Local energies for Rydberg atoms with blockade on a graph of seven sites and 16 bonds

The bonds ⟨ij⟩ are 1–2, 1–3, 1–4, 1–5, 2–4, 2–5, 2–6, 3–4, 3–5, 3–6, 3–7, 4–5, 4–7, 5–6, 5–7, 6–7. Each atom is 0 or 1 (excited, at energy δ), and bonded atoms are never both excited. Each allowed flip has amplitude −g. Enclose the lowest eigenvalue E₀ for
  (a) g = 1 on sites 2, 5, 6 and 3 elsewhere; δ = 1 on site 5 and −6 elsewhere
  (b) g = 1 on sites 2, 5, 6 and 2 elsewhere; δ = 2 on site 5, −1 on sites 3, 4 and −4 elsewhere
  (c) g = 1; δ = 4

Bounds are rounded outwards (lower ones down, upper ones up). Percentages come from the rounded numbers as printed.

(a) No off-diagonal element is positive, so by Perron–Frobenius some ground state is nonnegative and has every symmetry. Up to the site permutation (1 7)(2 6)(3 4), the amplitudes (with their weights) are ψ₁ on 0000000 (1), ψ₂ on 1000000 (2), ψ₃ on 0100000 (2), ψ₄ on 0010000 (2), ψ₅ on 0000100 (1), ψ₆ on 1000010 (2), ψ₇ on 1000001 (1), ψ₈ on 0110000 (2). The weight w counts the configurations that share an amplitude. H is symmetric for the squared norm Σ wψ², and ⟨H⟩ = Σ wψ(Hψ)/Σ wψ². On the amplitudes, H acts as
  (Hψ)₁ = −6ψ₂ − 2ψ₃ − 6ψ₄ − ψ₅
  (Hψ)₂ = −3ψ₁ − 6ψ₂ − ψ₆ − 3ψ₇
  (Hψ)₃ = −ψ₁ − 6ψ₃ − 3ψ₆ − 3ψ₈
  (Hψ)₄ = −3ψ₁ − 6ψ₄ − ψ₈
  (Hψ)₅ = −ψ₁ + ψ₅
  (Hψ)₆ = −ψ₂ − 3ψ₃ − 12ψ₆
  (Hψ)₇ = −6ψ₂ − 12ψ₇
  (Hψ)₈ = −3ψ₃ − ψ₄ − 12ψ₈
The row sums are −15, −13, −13, −10, 0, −16, −18, −16, so E₀ ≥ −18 (Gershgorin).

For any positive ψ, the lowest level is a weighted average of the entry-by-entry ratios Hψ/ψ, as the overlap of ψ with that nonnegative ground state shows. So the least ratio is a lower bound (Barta), while ⟨H⟩ is an upper bound. ψ = (2, 3, 2, 1, 1, 3, 6, 2) gives Hψ = (−29, −45, −29, −14, −1, −45, −90, −31), with ratios −14.5, −15, −14.5, −14, −1, −15, −15, −15.5. The least gives E₀ ≥ −31/2 = −15.5, and ⟨H⟩ = (−58 − 270 − 116 − 28 − 1 − 270 − 540 − 124)/(4 + 18 + 8 + 2 + 1 + 18 + 36 + 8) = −1407/95 ≤ −14.8105.

ψ = (6, 9, 6, 3, 1, 9, 18, 7) gives Hψ = (−85, −135, −90, −43, −5, −135, −270, −105), with ratios of about −14.17, −15, −15, −14.33, −5, −15, −15, −15. The least gives E₀ ≥ −15, and ⟨H⟩ = (−510 − 2430 − 1080 − 258 − 5 − 2430 − 4860 − 1470)/(36 + 162 + 72 + 18 + 1 + 162 + 324 + 98) ≤ −14.9404.

Hence −15 ≤ E₀ ≤ −14.9404, a gap of 2.0% of the trial energy's depth below the best unsymmetrized configuration (at −12). Numerically (uncertified) E₀ ≈ −14.9527, so the lower bound has 79% of the slack.

(b) Now
  (Hψ)₁ = −4ψ₂ − 2ψ₃ − 4ψ₄ − ψ₅
  (Hψ)₂ = −2ψ₁ − 4ψ₂ − ψ₆ − 2ψ₇
  (Hψ)₃ = −ψ₁ − 4ψ₃ − 2ψ₆ − 2ψ₈
  (Hψ)₄ = −2ψ₁ − ψ₄ − ψ₈
  (Hψ)₅ = −ψ₁ + 2ψ₅
  (Hψ)₆ = −ψ₂ − 2ψ₃ − 8ψ₆
  (Hψ)₇ = −4ψ₂ − 8ψ₇
  (Hψ)₈ = −2ψ₃ − ψ₄ − 5ψ₈
The row sums are −11, −9, −9, −4, 1, −11, −12, −8, so E₀ ≥ −12.

ψ = (3, 3, 2, 1, 1, 3, 5, 1) gives Hψ = (−21, −31, −19, −8, −1, −31, −52, −10), with ratios of about −7, −10.33, −9.5, −8, −1, −10.33, −10.4, −10. The least gives E₀ ≥ −52/5 = −10.4, and ⟨H⟩ = (−63 − 186 − 76 − 16 − 1 − 186 − 260 − 20)/(9 + 18 + 8 + 2 + 1 + 18 + 25 + 2) = −808/83 ≤ −9.7349.

ψ = (6, 9, 5, 2, 1, 9, 17, 3) gives Hψ = (−55, −91, −50, −17, −4, −91, −172, −27), with ratios of about −9.17, −10.11, −10, −8.5, −4, −10.11, −10.12, −9. The least gives E₀ ≥ −172/17 ≥ −10.1177, and ⟨H⟩ = (−330 − 1638 − 500 − 68 − 4 − 1638 − 2924 − 162)/(36 + 162 + 50 + 8 + 1 + 162 + 289 + 18) = −3632/363 ≤ −10.0055.

Hence −10.1177 ≤ E₀ ≤ −10.0055, a gap of 5.6% of the trial energy's depth below the best unsymmetrized configuration (at −8). Numerically E₀ ≈ −10.0323, so the lower bound has 76% of the slack.

(c) Now
  (Hψ)₁ = −2ψ₂ − 2ψ₃ − 2ψ₄ − ψ₅
  (Hψ)₂ = −ψ₁ + 4ψ₂ − ψ₆ − ψ₇
  (Hψ)₃ = −ψ₁ + 4ψ₃ − ψ₆ − ψ₈
  (Hψ)₄ = −ψ₁ + 4ψ₄ − ψ₈
  (Hψ)₅ = −ψ₁ + 4ψ₅
  (Hψ)₆ = −ψ₂ − ψ₃ + 8ψ₆
  (Hψ)₇ = −2ψ₂ + 8ψ₇
  (Hψ)₈ = −ψ₃ − ψ₄ + 8ψ₈
The row sums are −7, 1, 1, 2, 3, 6, 6, 6, so E₀ ≥ −7.

ψ = (4, 1, 1, 1, 1, 1, 1, 1) gives Hψ = (−7, −2, −2, −1, 0, 6, 6, 6), with ratios −1.75, −2, −2, −1, 0, 6, 6, 6. The least gives E₀ ≥ −2, and ⟨H⟩ = (−28 − 4 − 4 − 2 + 12 + 6 + 12)/(16 + 2 + 2 + 2 + 1 + 2 + 1 + 2) = −2/7 ≤ −0.2857.

ψ = (19, 4, 4, 4, 4, 1, 1, 1) gives Hψ = (−28, −5, −5, −4, −3, 0, 0, 0), with ratios of about −1.47, −1.25, −1.25, −1, −0.75, 0, 0, 0. The least gives E₀ ≥ −28/19 ≥ −1.4737, and ⟨H⟩ = (−532 − 40 − 40 − 32 − 12)/(361 + 32 + 32 + 32 + 16 + 2 + 1 + 2) = −328/239 ≤ −1.3723.

Hence −1.4737 ≤ E₀ ≤ −1.3723, a gap of 7.4% of the trial energy's depth below the best unsymmetrized configuration (at 0). Numerically E₀ ≈ −1.3803, so the lower bound has 92% of the slack.